Completing the square for an octic potential in three dimensions

(a) A particle in three dimensions has H = −∇² + V with V = r⁸ + r⁴/2 − r²/4 (ħ²/2m = 1). E₀ is its lowest energy with angular momentum ℓ = 3. Bound E₀ from below by factorizing H, and from above by a trial state.
(b) As in (a), with V = r⁸ + 4r⁴ − r²/4.
(c) As in (a), with V = r⁸ + 9r⁴ − r²/4.

Bounds are rounded outwards (lower ones down, upper ones up). Gaps, and the percentages by which bounds miss, come from the rounded numbers as printed.

(a) Writing ψ = r³Yf(r), with Y a spherical harmonic, makes f a radial function in 9 dimensions, with ∇²f = f″ + 8f′/r and weight r⁸.

For real W(r), integrating ‖f′ + Wf‖² by parts gives H = A†A + U, with A = d/dr + W and U = V + div W − W², where div W = W′ + 8W/r (it is enough to treat f that vanish near r = 0). As A†A ≥ 0, E₀ ≥ inf U, and a number lies under U if the difference can be written with no negative term.

With W = ar, U = r⁸ + r⁴/2 − (a² + 1/4)r² + 9a, and inf U is largest near a = 3.32. For W = 3r,
  div W = 27 and W² = 9r²
  U = r⁸ + r⁴/2 − 37r²/4 + 27
  U − 373/20 = r⁸ + r⁴/2 − 37r²/4 + 167/20 = (r⁴ − 8/5)² + (37/10)(r² − 5/4)² + 7/800 ≥ 0
so E₀ ≥ 373/20 > 18.6.

Upper bound. The mean energy of any trial state is at least E₀. The state f = e^(−ar²/2) has ⟨rⁿ⁺²⟩/⟨rⁿ⟩ = (n + 9)/(2a), and kinetic energy 9a/2. So ⟨H⟩ = 9a/2 + 19305/(16a⁴) + 99/(8a²) − 9/(8a), which has a minimum near a = 4.09, and a = 9/2 gives E₀ ≤ 81/4 + 715/243 + 11/18 − 1/4 = 11447/486 < 23.6.

So 18.6 ≤ E₀ ≤ 23.6, a gap of 22% of the height above the bottom of the well (22.3). Numerically (uncertified) E₀ ≈ 22.29. On the same scale the lower bound misses it by 17%, and the upper by 5.9%. In the numerical state, ⟨A†A⟩ makes up 36% of E₀ − 373/20 and ⟨U − 373/20⟩ the other 64%.

(b) With W = ar, U = r⁸ + 4r⁴ − (a² + 1/4)r² + 9a, and inf U is largest near a = 3.90. For W = 4r,
  div W = 36 and W² = 16r²
  U = r⁸ + 4r⁴ − 65r²/4 + 36
  U − 24 = r⁸ + 4r⁴ − 65r²/4 + 12 = r²(r² − 1)²(r² + 2) + 7(r² − 73/56)² + 47/448 ≥ 0
so E₀ ≥ 24.

Upper bound. The state f = e^(−ar²/2) has ⟨rⁿ⁺²⟩/⟨rⁿ⟩ = (n + 9)/(2a), and kinetic energy 9a/2. So ⟨H⟩ = 9a/2 + 19305/(16a⁴) + 99/a² − 9/(8a), which has a minimum near a = 4.56, and a = 9/2 gives E₀ ≤ 81/4 + 715/243 + 44/9 − 1/4 = 6763/243 < 27.84.

A more flexible state does better. Take f = (1 + 4r²)φ with φ = e^(−3r²), so that f′/φ = 2r − 24r³. Averaging over the normalized φ², ⟨rⁿ⁺²⟩/⟨rⁿ⟩ = (n + 9)/12, so ⟨r²⟩ = 3/4, ⟨r⁴⟩ = 11/16, ⟨r⁶⟩ = 143/192, ⟨r⁸⟩ = 715/768, ⟨r¹⁰⟩ = 12155/9216 and ⟨r¹²⟩ = 230945/110592. Then
  norm = ⟨16r⁴ + 8r² + 1⟩ = 11 + 6 + 1 = 18
  kinetic = ⟨576r⁶ − 96r⁴ + 4r²⟩ = 429 − 66 + 3 = 366
  potential = ⟨16r¹² + 8r¹⁰ + 65r⁸ + 28r⁶ + 2r⁴ − r²/4⟩ = 230945/6912 + 12155/1152 + 46475/768 + 1001/48 + 11/8 − 3/16 = 437251/3456
and E₀ ≤ (366 + 437251/3456)/18 < 27.37.

So 24.00 ≤ E₀ ≤ 27.37, a gap of 12% of the height above the bottom of the well (27.2). Numerically (uncertified) E₀ ≈ 27.230. On the same scale the lower bound misses it by 12%, and the upper bounds 27.84 and 27.37 by 2.2% and 0.51%. In the numerical state, ⟨A†A⟩ makes up 16% of E₀ − 24 and ⟨U − 24⟩ the other 84%.

(c) With W = ar, U = r⁸ + 9r⁴ − (a² + 1/4)r² + 9a, and inf U is largest near a = 4.60. For W = 9r/2,
  div W = 81/2 and W² = 81r²/4
  U = r⁸ + 9r⁴ − 41r²/2 + 81/2
  U − 239/8 = r⁸ + 9r⁴ − 41r²/2 + 85/8 = r²(r² − 1)²(r² + 2) + 12(r² − 15/16)² + 5/64 ≥ 0
so E₀ ≥ 239/8 > 29.87.

Upper bound. The state f = e^(−ar²/2) has ⟨rⁿ⁺²⟩/⟨rⁿ⟩ = (n + 9)/(2a), and kinetic energy 9a/2. So ⟨H⟩ = 9a/2 + 19305/(16a⁴) + 891/(4a²) − 9/(8a), which has a minimum near a = 5.17, and a = 5 gives E₀ ≤ 45/2 + 3861/2000 + 891/100 − 9/40 = 66231/2000 < 33.12.

So 29.87 ≤ E₀ ≤ 33.12, a gap of 10% of the height above the bottom of the well (32.6). Numerically (uncertified) E₀ ≈ 32.641. On the same scale the lower bound misses it by 8.5%, and the upper by 1.5%. In the numerical state, ⟨A†A⟩ makes up 19% of E₀ − 239/8 and ⟨U − 239/8⟩ the other 81%.